Bounds on ground-state properties from bounds on energies

Example 1: the molecule ClFH₂N₂ (SMILES NN(F)Cl), in the valence orbitals of 6-31G

The molecule ClFH₂N₂ (SMILES NN(F)Cl, with its heavy atoms numbered from the left). Its nuclei are fixed at these points, in Å:
N1 −0.102 0.944 1.232
N2 0.449 0.004 0.477
F −0.105 −1.223 0.875
Cl −0.047 0.088 −1.307
H5 −1.112 1.072 1.193
H6 0.424 1.805 1.189
We keep 26 electrons in 18 localized RHF/6-31G valence orbitals, freeze 16 core electrons and leave out everything beyond the span of the intrinsic atomic orbitals (built on a minimal ANO-RCC basis). Filled in Hartree–Fock: 1 = sp(N1), 2 = σ(N1–N2), 3 = σ(N1–H5), 4 = σ(N1–H6), 5 = sp(N2), 6 = σ(N2–F), 7 = σ(N2–Cl), 8 = s(F), 9 = p(F), 10 = p′(F), 11 = s(Cl), 12 = p(Cl), 13 = p′(Cl). Empty: 14 = σ*(N1–N2), 15 = σ*(N1–H5), 16 = σ*(N1–H6), 17 = σ*(N2–F), 18 = σ*(N2–Cl).

H is the Hamiltonian in these orbitals, defined by its integrals rounded to doubles, and E₀ is its lowest singlet energy, in this finite basis and not the continuum. Energies are in millihartree, measured from the Hartree–Fock energy, rounded to −668.71574 hartree. Hartree–Fock means the solution that our iterations reach, which need not be the lowest. Bounds are proved, rounding errors included, and other numbers are only computed. The bounds are rounded outwards, and the windows between them come from the printed numbers. A solve can stop short of its optimum, usually by under 0.1 millihartree, so two solves of the same program can differ slightly.

A lower bound L comes from a semidefinite program that writes H − L as a sum of squares, plus terms that vanish at this electron number and spin. The P, Q and G conditions supply the squares O†O in which O is a sum of terms a_p a_q (P), of terms a†_p a†_q (Q), or of terms a†_p a_q and a constant (G). The T2′ condition supplies (C + u)†(C + u) + (C + v)(C + v)†, whose three-body parts cancel. Here C is a sum of cubic terms a†_p a_q a_r, and u and v are sums of single annihilators. We use the doublet part of T2′, in which C has spin ½ and is a sum of terms E_pq a_r, where E_pq = a†_p↑ a_q↑ + a†_p↓ a_q↓. The dual program minimizes the energy over one- and two-electron density matrices that give the vanishing terms a zero mean and no allowed square a negative one. No real state need have these relaxed density matrices.

An upper bound comes from a trial state, for which we try two or more choices of orbitals and starting point, suggested by a rough solve with T2′, and keep the most promising. Apart from the bound, we compute the state's second-order perturbation correction, from a random sample of its terms if there are too many to sum. After the rough solve, each solve starts near the trial state's density matrices or from an earlier solution, so a relaxed value that hardly affects the lower bound can stay too close to the trial state's.

A selected-CI trial state of about 1.3 million determinants in localized orbitals gives E₀ ≤ −172.14, and second-order perturbation theory would lower its energy by 0.02. P, Q and G give E₀ ≥ −212.72, so the window between the bounds is 40.58 wide. Adding T2′ gives E₀ ≥ −173.57, a window of 1.43.

To bound the mean of an observable A, let E(λ) be the lowest singlet energy of H + λ(A − m), where m is the trial state's mean, rounded. Every lowest singlet of H has E(λ) ≤ E₀ + λ(⟨A⟩ − m), and E₀ ≤ U = −172.14. So a lower bound L on E(λ) gives ⟨A⟩ ≥ m − (U − L)/λ if λ > 0, and ⟨A⟩ ≤ m + (U − L)/|λ| if λ < 0.

If the window is W at λ = 0 and L falls by χλ²/2, the best |λ| is √(2W/χ), which bounds ⟨A⟩ to within √(2Wχ). We estimate χ as 2σ²/Δ, where σ² is the squared norm of (A − m)ψ and Δ is its mean excitation energy, both within the determinants of the trial state ψ. Each solve also gives the relaxed mean of A, and so that of H itself, which is L − λ(relaxed mean of A − m). At the best λ this equals U. So we raise |λ| if it lies below U, and lower |λ| if it lies above. For each sign we stop when it is near U, when the relaxed mean of A is nearly at the end of its range, or after four tries.

Observable 1 is the kinetic energy of the electrons that aren't frozen, in hartree. Its mean is 64.245 in Hartree–Fock and m = 64.560 in the trial state. The relaxed density matrices give 64.663 with P, Q and G, and 64.569 with T2′. Here σ² = 9.2 and Δ = 1200, so χ ≈ 0.015.

With P, Q and G, W ≈ 41, so we start at |λ| = 74 and expect ±1.1.
λ | relaxed mean of A | E(λ) ≥ | ⟨A⟩ | relaxed mean of H − U
74 | 63.438 | −252.64 | ≥ m − 80.50/74 ≥ 63.472 | 3
−74 | 66.296 | −278.16 | ≤ m + 106.02/74 ≤ 65.993 | 22
−58 | 65.911 | −253.42 | ≤ m + 81.28/58 ≤ 65.962 | −3
So 63.472 ≤ ⟨A⟩ ≤ 65.962.

With T2′, W ≈ 1.4, so we start at |λ| = 14 and expect ±0.20.
λ | relaxed mean of A | E(λ) ≥ | ⟨A⟩ | relaxed mean of H − U
14 | 64.314 | −175.25 | ≥ m − 3.11/14 ≥ 64.337 | 0.3
12 | 64.347 | −174.79 | ≥ m − 2.65/12 ≥ 64.339 | −0.1
−14 | 64.841 | −175.59 | ≤ m + 3.45/14 ≤ 64.807 | 0.5
−12 | 64.804 | −175.06 | ≤ m + 2.92/12 ≤ 64.804 | 0.0
So 64.339 ≤ ⟨A⟩ ≤ 64.804.

Observable 2 is the product S·S′ of the spins in the orbitals (σ(N1–N2) ± σ*(N1–N2))/√2, which lie mostly at the bond's two ends. Its mean is −0.375 in Hartree–Fock and m = −0.423 in the trial state. The relaxed density matrices give −0.435 with P, Q and G, and −0.423 with T2′. Here σ² = 0.14 and Δ = 2400, so χ ≈ 1.2×10⁻⁴.

With P, Q and G, W ≈ 41, so we start at |λ| = 830 and expect ±0.099.
λ | relaxed mean of A | E(λ) ≥ | ⟨A⟩ | relaxed mean of H − U
830 | −0.529 | −265.22 | ≥ m − 93.08/830 ≥ −0.536 | −5
−830 | −0.283 | −271.01 | ≤ m + 98.87/830 ≤ −0.303 | 17
−690 | −0.306 | −253.06 | ≤ m + 80.92/690 ≤ −0.305 | 0
So −0.536 ≤ ⟨A⟩ ≤ −0.305.

With T2′, W ≈ 1.4, so we start at |λ| = 150 and expect ±0.018.
λ | relaxed mean of A | E(λ) ≥ | ⟨A⟩ | relaxed mean of H − U
150 | −0.4421 | −175.03 | ≥ m − 2.89/150 ≥ −0.443 | 0.0
−150 | −0.4034 | −175.02 | ≤ m + 2.88/150 ≤ −0.403 | 0.1
So −0.443 ≤ ⟨A⟩ ≤ −0.403.

Observable 3 is the net charge of H6, from intrinsic atomic orbitals (built on a minimal ANO-RCC basis), with any outer orbital counted on its own atom. Its mean is 0.274 in Hartree–Fock and m = 0.260 in the trial state. The relaxed density matrices give 0.255 with P, Q and G, and 0.259 with T2′. Here σ² = 0.39 and Δ = 1100, so χ ≈ 7.1×10⁻⁴.

With P, Q and G, W ≈ 41, so we start at |λ| = 340 and expect ±0.24.
λ | relaxed mean of A | E(λ) ≥ | ⟨A⟩ | relaxed mean of H − U
340 | −0.021 | −260.43 | ≥ m − 88.29/340 ≥ 0.000 | 7
−340 | 0.487 | −251.95 | ≤ m + 79.81/340 ≤ 0.495 | −3
So 0.000 ≤ ⟨A⟩ ≤ 0.495.

With T2′, W ≈ 1.4, so we start at |λ| = 63 and expect ±0.045.
λ | relaxed mean of A | E(λ) ≥ | ⟨A⟩ | relaxed mean of H − U
63 | 0.210 | −175.14 | ≥ m − 3.00/63 ≥ 0.212 | 0.2
−63 | 0.307 | −175.05 | ≤ m + 2.91/63 ≤ 0.307 | 0.1
So 0.212 ≤ ⟨A⟩ ≤ 0.307.

Observable 4 is the bond order, half the occupation of σ(N1–N2) minus half that of σ*(N1–N2). Its mean is 1.000 in Hartree–Fock and m = 0.970 in the trial state. The relaxed density matrices give 0.962 with P, Q and G, and 0.969 with T2′. Here σ² = 0.040 and Δ = 2200, so χ ≈ 3.6×10⁻⁵.

With P, Q and G, W ≈ 41, so we start at |λ| = 1500 and expect ±0.054.
λ | relaxed mean of A | E(λ) ≥ | ⟨A⟩ | relaxed mean of H − U
1500 | −0.740 | −1148.16 | ≥ m − 976.02/1500 ≥ 0.319 | 1589
200 | 0.949 | −215.54 | ≥ m − 43.40/200 ≥ 0.753 | −39
520 | 0.896 | −229.08 | ≥ m − 56.94/520 ≥ 0.860 | −18
640 | 0.846 | −240.63 | ≥ m − 68.49/640 ≥ 0.862 | 11
−1500 | 0.988 | −226.54 | ≤ m + 54.40/1500 ≤ 1.007 | −27
−2800 | 0.993 | −253.79 | ≤ m + 81.65/2800 ≤ 1.000 | −17
−3800 | 0.995 | −278.07 | ≤ m + 105.93/3800 ≤ 0.998 | −11
−4500 | 0.9961 | −296.04 | ≤ m + 123.90/4500 ≤ 0.998 | −6
So 0.862 ≤ ⟨A⟩ ≤ 0.998.

With T2′, W ≈ 1.4, so we start at |λ| = 280 and expect ±0.010.
λ | relaxed mean of A | E(λ) ≥ | ⟨A⟩ | relaxed mean of H − U
280 | 0.9519 | −175.90 | ≥ m − 3.76/280 ≥ 0.956 | 1.3
190 | 0.9590 | −174.60 | ≥ m − 2.46/190 ≥ 0.957 | −0.4
210 | 0.9577 | −174.83 | ≥ m − 2.69/210 ≥ 0.957 | −0.1
−280 | 0.9781 | −174.72 | ≤ m + 2.58/280 ≤ 0.980 | −0.3
−320 | 0.9790 | −175.06 | ≤ m + 2.92/320 ≤ 0.980 | 0.0
So 0.957 ≤ ⟨A⟩ ≤ 0.980.

Observable 5 is the dipole moment along x, in atomic units, with the nuclei and any core included. Its mean is −0.457 in Hartree–Fock and m = −0.477 in the trial state. The relaxed density matrices give −0.455 with P, Q and G, and −0.476 with T2′. Here σ² = 2.9 and Δ = 890, so χ ≈ 0.0065.

With P, Q and G, W ≈ 41, so we start at |λ| = 110 and expect ±0.73.
λ | relaxed mean of A | E(λ) ≥ | ⟨A⟩ | relaxed mean of H − U
110 | −1.155 | −249.76 | ≥ m − 77.62/110 ≥ −1.183 | −3
−110 | 0.400 | −260.15 | ≤ m + 88.01/110 ≤ 0.324 | 8
So −1.183 ≤ ⟨A⟩ ≤ 0.324.

With T2′, W ≈ 1.4, so we start at |λ| = 21 and expect ±0.13.
λ | relaxed mean of A | E(λ) ≥ | ⟨A⟩ | relaxed mean of H − U
21 | −0.616 | −175.03 | ≥ m − 2.89/21 ≥ −0.615 | 0.0
−21 | −0.331 | −175.11 | ≤ m + 2.97/21 ≤ −0.335 | 0.1
So −0.615 ≤ ⟨A⟩ ≤ −0.335.

Observable 6 is the ionic weight, the sum of n↑n↓ over the orbitals (σ(N2–F) ± σ*(N2–F))/√2, which lie mostly at the bond's two ends. Its mean is 0.500 in Hartree–Fock and m = 0.386 in the trial state. The relaxed density matrices give 0.385 with P, Q and G, and 0.386 with T2′. Here σ² = 0.24 and Δ = 1800, so χ ≈ 2.7×10⁻⁴.

With P, Q and G, W ≈ 41, so we start at |λ| = 550 and expect ±0.15.
λ | relaxed mean of A | E(λ) ≥ | ⟨A⟩ | relaxed mean of H − U
550 | 0.244 | −255.78 | ≥ m − 83.64/550 ≥ 0.233 | −6
−550 | 1.937 | −466.32 | ≤ m + 294.18/550 ≤ 0.921 | 559
−130 | 0.440 | −215.95 | ≤ m + 43.81/130 ≤ 0.723 | −37
−260 | 0.523 | −228.10 | ≤ m + 55.96/260 ≤ 0.602 | −20
−300 | 0.559 | −234.27 | ≤ m + 62.13/300 ≤ 0.594 | −10
So 0.233 ≤ ⟨A⟩ ≤ 0.594.

With T2′, W ≈ 1.4, so we start at |λ| = 100 and expect ±0.027.
λ | relaxed mean of A | E(λ) ≥ | ⟨A⟩ | relaxed mean of H − U
100 | 0.357 | −175.04 | ≥ m − 2.90/100 ≥ 0.357 | 0.0
−100 | 0.419 | −175.19 | ≤ m + 3.05/100 ≤ 0.417 | 0.2
So 0.357 ≤ ⟨A⟩ ≤ 0.417.

Example 2: diazirine with its C–H4 and C–H5 bonds stretched to 1.55 Å, in the valence orbitals of 6-31G

The definitions and methods carry over from above, with every symbol now referring to this example.

Diazirine (CH₂N₂, SMILES C1N=N1, with its heavy atoms numbered from the left), with its C–H4 and C–H5 bonds stretched from 1.08 to 1.55 Å. Its nuclei are fixed at these points, in Å:
C 0 0 0.757
N2 0 0.608 −0.548
N3 0 −0.608 −0.548
H4 1.324 0 1.562
H5 −1.324 0 1.562
We keep 16 electrons in 14 localized RHF/6-31G valence orbitals, freeze 6 core electrons and leave out everything beyond the span of the intrinsic atomic orbitals (built on a minimal ANO-RCC basis). Filled in Hartree–Fock: 1 = σ(C–N2), 2 = σ(C–N3), 3 = σ(C–H4), 4 = σ(C–H5), 5 = sp(N2), 6 = σ(N2–N3), 7 = π(N2–N3), 8 = sp(N3). Empty: 9 = σ*(C–N2), 10 = σ*(C–N3), 11 = σ*(C–H4), 12 = σ*(C–H5), 13 = σ*(N2–N3), 14 = π*(N2–N3).

Energies are in millihartree, measured from the Hartree–Fock energy, rounded to −147.56167 hartree.

A selected-CI trial state of about 500,000 determinants in localized orbitals gives E₀ ≤ −255.20, and second-order perturbation theory would lower its energy by 0.11. P, Q and G give E₀ ≥ −327.99, so the window between the bounds is 72.79 wide. Adding T2′ gives E₀ ≥ −258.50, a window of 3.30.

Every lowest singlet of H has E(λ) ≤ E₀ + λ(⟨A⟩ − m), and E₀ ≤ U = −255.20.

Observable 1 is the bond order, half the occupation of π(N2–N3) minus half that of π*(N2–N3). Its mean is 1.000 in Hartree–Fock and m = 0.909 in the trial state. The relaxed density matrices give 0.868 with P, Q and G, and 0.905 with T2′. Here σ² = 0.14 and Δ = 1200, so χ ≈ 2.3×10⁻⁴.

With P, Q and G, W ≈ 73, so we start at |λ| = 800 and expect ±0.18.
λ | relaxed mean of A | E(λ) ≥ | ⟨A⟩ | relaxed mean of H − U
800 | −0.875 | −1156.62 | ≥ m − 901.42/800 ≥ −0.218 | 526
250 | 0.521 | −367.89 | ≥ m − 112.69/250 ≥ 0.458 | −16
320 | 0.131 | −406.70 | ≥ m − 151.50/320 ≥ 0.435 | 97
260 | 0.485 | −371.95 | ≥ m − 116.75/260 ≥ 0.459 | −7
−800 | 0.968 | −352.37 | ≤ m + 97.17/800 ≤ 1.031 | −50
−1500 | 0.982 | −399.29 | ≤ m + 144.09/1500 ≤ 1.006 | −35
−2200 | 0.988 | −452.46 | ≤ m + 197.26/2200 ≤ 0.999 | −23
−2800 | 0.991 | −500.60 | ≤ m + 245.40/2800 ≤ 0.997 | −16
So 0.459 ≤ ⟨A⟩ ≤ 0.997.

With T2′, W ≈ 3.3, so we start at |λ| = 170 and expect ±0.039.
λ | relaxed mean of A | E(λ) ≥ | ⟨A⟩ | relaxed mean of H − U
170 | 0.784 | −266.83 | ≥ m − 11.63/170 ≥ 0.840 | 9.6
80 | 0.870 | −260.09 | ≥ m − 4.89/80 ≥ 0.847 | −1.8
110 | 0.850 | −261.54 | ≥ m − 6.34/110 ≥ 0.851 | 0.2
−170 | 0.939 | −261.12 | ≤ m + 5.92/170 ≤ 0.944 | −0.8
−200 | 0.943 | −262.07 | ≤ m + 6.87/200 ≤ 0.944 | −0.1
So 0.851 ≤ ⟨A⟩ ≤ 0.944.

Observable 2 is the kinetic energy of the electrons that aren't frozen, in hartree. Its mean is 26.617 in Hartree–Fock and m = 27.034 in the trial state. The relaxed density matrices give 27.164 with P, Q and G, and 27.052 with T2′. Here σ² = 5.1 and Δ = 1200, so χ ≈ 0.0085.

With P, Q and G, W ≈ 73, so we start at |λ| = 130 and expect ±1.1.
λ | relaxed mean of A | E(λ) ≥ | ⟨A⟩ | relaxed mean of H − U
130 | 26.029 | −390.55 | ≥ m − 135.35/130 ≥ 25.992 | −5
−130 | 28.952 | −452.79 | ≤ m + 197.59/130 ≤ 28.554 | 52
−97 | 28.425 | −398.37 | ≤ m + 143.17/97 ≤ 28.510 | −8
So 25.992 ≤ ⟨A⟩ ≤ 28.510.

With T2′, W ≈ 3.3, so we start at |λ| = 28 and expect ±0.24.
λ | relaxed mean of A | E(λ) ≥ | ⟨A⟩ | relaxed mean of H − U
28 | 26.769 | −262.02 | ≥ m − 6.82/28 ≥ 26.790 | 0.6
−28 | 27.365 | −263.32 | ≤ m + 8.12/28 ≤ 27.324 | 1.1
−24 | 27.319 | −262.09 | ≤ m + 6.89/24 ≤ 27.322 | 0.0
So 26.790 ≤ ⟨A⟩ ≤ 27.322.

Observable 3 is the number of electrons in the orbitals that Hartree–Fock leaves empty. Its mean is 0.000 in Hartree–Fock and m = 0.374 in the trial state. The relaxed density matrices give 0.519 with P, Q and G, and 0.391 with T2′. Here σ² = 0.72 and Δ = 1400, so χ ≈ 0.0010.

With P, Q and G, W ≈ 73, so we start at |λ| = 380 and expect ±0.38.
λ | relaxed mean of A | E(λ) ≥ | ⟨A⟩ | relaxed mean of H − U
380 | 0.186 | −354.34 | ≥ m − 99.14/380 ≥ 0.113 | −28
500 | 0.150 | −379.20 | ≥ m − 124.00/500 ≥ 0.126 | −12
−380 | 4.304 | −991.55 | ≤ m + 736.35/380 ≤ 2.312 | 757
−100 | 0.892 | −357.71 | ≤ m + 102.51/100 ≤ 1.400 | −51
−160 | 1.473 | −404.35 | ≤ m + 149.15/160 ≤ 1.307 | 27
−150 | 1.361 | −393.94 | ≤ m + 138.74/150 ≤ 1.299 | 9
So 0.126 ≤ ⟨A⟩ ≤ 1.299.

With T2′, W ≈ 3.3, so we start at |λ| = 81 and expect ±0.081.
λ | relaxed mean of A | E(λ) ≥ | ⟨A⟩ | relaxed mean of H − U
81 | 0.296 | −261.26 | ≥ m − 6.06/81 ≥ 0.299 | 0.3
−81 | 0.554 | −265.79 | ≤ m + 10.59/81 ≤ 0.505 | 4.0
−52 | 0.483 | −261.64 | ≤ m + 6.44/52 ≤ 0.498 | −0.8
−58 | 0.496 | −262.33 | ≤ m + 7.13/58 ≤ 0.497 | −0.1
So 0.299 ≤ ⟨A⟩ ≤ 0.497.

Observable 4 is the dipole moment along z, in atomic units, with the nuclei and any core included. Its mean is 0.738 in Hartree–Fock and m = 0.631 in the trial state. The relaxed density matrices give 0.520 with P, Q and G, and 0.624 with T2′. Here σ² = 5.9 and Δ = 690, so χ ≈ 0.017.

With P, Q and G, W ≈ 73, so we start at |λ| = 93 and expect ±1.6.
λ | relaxed mean of A | E(λ) ≥ | ⟨A⟩ | relaxed mean of H − U
93 | −1.413 | −425.58 | ≥ m − 170.38/93 ≥ −1.202 | 20
82 | −1.163 | −404.48 | ≥ m − 149.28/82 ≥ −1.190 | −2
−93 | 2.238 | −398.96 | ≤ m + 143.76/93 ≤ 2.177 | 6
So −1.190 ≤ ⟨A⟩ ≤ 2.177.

With T2′, W ≈ 3.3, so we start at |λ| = 20 and expect ±0.33.
λ | relaxed mean of A | E(λ) ≥ | ⟨A⟩ | relaxed mean of H − U
20 | 0.243 | −262.44 | ≥ m − 7.24/20 ≥ 0.269 | 0.5
−20 | 0.996 | −262.09 | ≤ m + 6.89/20 ≤ 0.976 | 0.4
So 0.269 ≤ ⟨A⟩ ≤ 0.976.

Observable 5 is the product S·S′ of the spins in the orbitals (σ(C–N3) ± σ*(C–N3))/√2, which lie mostly at the bond's two ends. Its mean is −0.375 in Hartree–Fock and m = −0.435 in the trial state. The relaxed density matrices give −0.446 with P, Q and G, and −0.435 with T2′. Here σ² = 0.14 and Δ = 1700, so χ ≈ 1.6×10⁻⁴.

With P, Q and G, W ≈ 73, so we start at |λ| = 960 and expect ±0.15.
λ | relaxed mean of A | E(λ) ≥ | ⟨A⟩ | relaxed mean of H − U
960 | −0.585 | −415.26 | ≥ m − 160.06/960 ≥ −0.602 | −16
1100 | −0.598 | −437.14 | ≥ m − 181.94/1100 ≥ −0.601 | −3
−960 | 0.054 | −504.74 | ≤ m + 249.54/960 ≤ −0.175 | 220
−450 | −0.307 | −353.87 | ≤ m + 98.67/450 ≤ −0.215 | −41
−600 | −0.241 | −377.48 | ≤ m + 122.28/600 ≤ −0.231 | −6
So −0.601 ≤ ⟨A⟩ ≤ −0.231.

With T2′, W ≈ 3.3, so we start at |λ| = 200 and expect ±0.032.
λ | relaxed mean of A | E(λ) ≥ | ⟨A⟩ | relaxed mean of H − U
200 | −0.471 | −262.14 | ≥ m − 6.94/200 ≥ −0.470 | 0.3
−200 | −0.395 | −262.42 | ≤ m + 7.22/200 ≤ −0.398 | 0.8
So −0.470 ≤ ⟨A⟩ ≤ −0.398.

Observable 6 is the occupation of σ(C–H4). Its mean is 2.000 in Hartree–Fock and m = 1.927 in the trial state. The relaxed density matrices give 1.912 with P, Q and G, and 1.925 with T2′. Here σ² = 0.13 and Δ = 980, so χ ≈ 2.7×10⁻⁴.

With P, Q and G, W ≈ 73, so we start at |λ| = 740 and expect ±0.20.
λ | relaxed mean of A | E(λ) ≥ | ⟨A⟩ | relaxed mean of H − U
740 | 0.170 | −960.84 | ≥ m − 705.64/740 ≥ 0.973 | 595
220 | 1.720 | −345.60 | ≥ m − 90.40/220 ≥ 1.516 | −45
320 | 1.364 | −381.79 | ≥ m − 126.59/320 ≥ 1.531 | 54
280 | 1.541 | −362.91 | ≥ m − 107.71/280 ≥ 1.542 | 0
−740 | 1.978 | −350.34 | ≤ m + 95.14/740 ≤ 2.056 | −57
−1800 | 1.992 | −413.86 | ≤ m + 158.66/1800 ≤ 2.016 | −42
−2800 | 1.996 | −481.42 | ≤ m + 226.22/2800 ≤ 2.008 | −33
−3900 | 1.998 | −558.49 | ≤ m + 303.29/3900 ≤ 2.005 | −26
So 1.542 ≤ ⟨A⟩ ≤ 2.005. The upper end is no news, as A ≤ 2 in any state.

With T2′, W ≈ 3.3, so we start at |λ| = 160 and expect ±0.042.
λ | relaxed mean of A | E(λ) ≥ | ⟨A⟩ | relaxed mean of H − U
160 | 1.840 | −264.36 | ≥ m − 9.16/160 ≥ 1.869 | 4.8
98 | 1.885 | −260.47 | ≥ m − 5.27/98 ≥ 1.873 | −1.2
110 | 1.878 | −261.02 | ≥ m − 5.82/110 ≥ 1.874 | −0.4
−160 | 1.956 | −260.97 | ≤ m + 5.77/160 ≤ 1.964 | −1.1
−200 | 1.960 | −262.22 | ≤ m + 7.02/200 ≤ 1.963 | −0.4
So 1.874 ≤ ⟨A⟩ ≤ 1.963.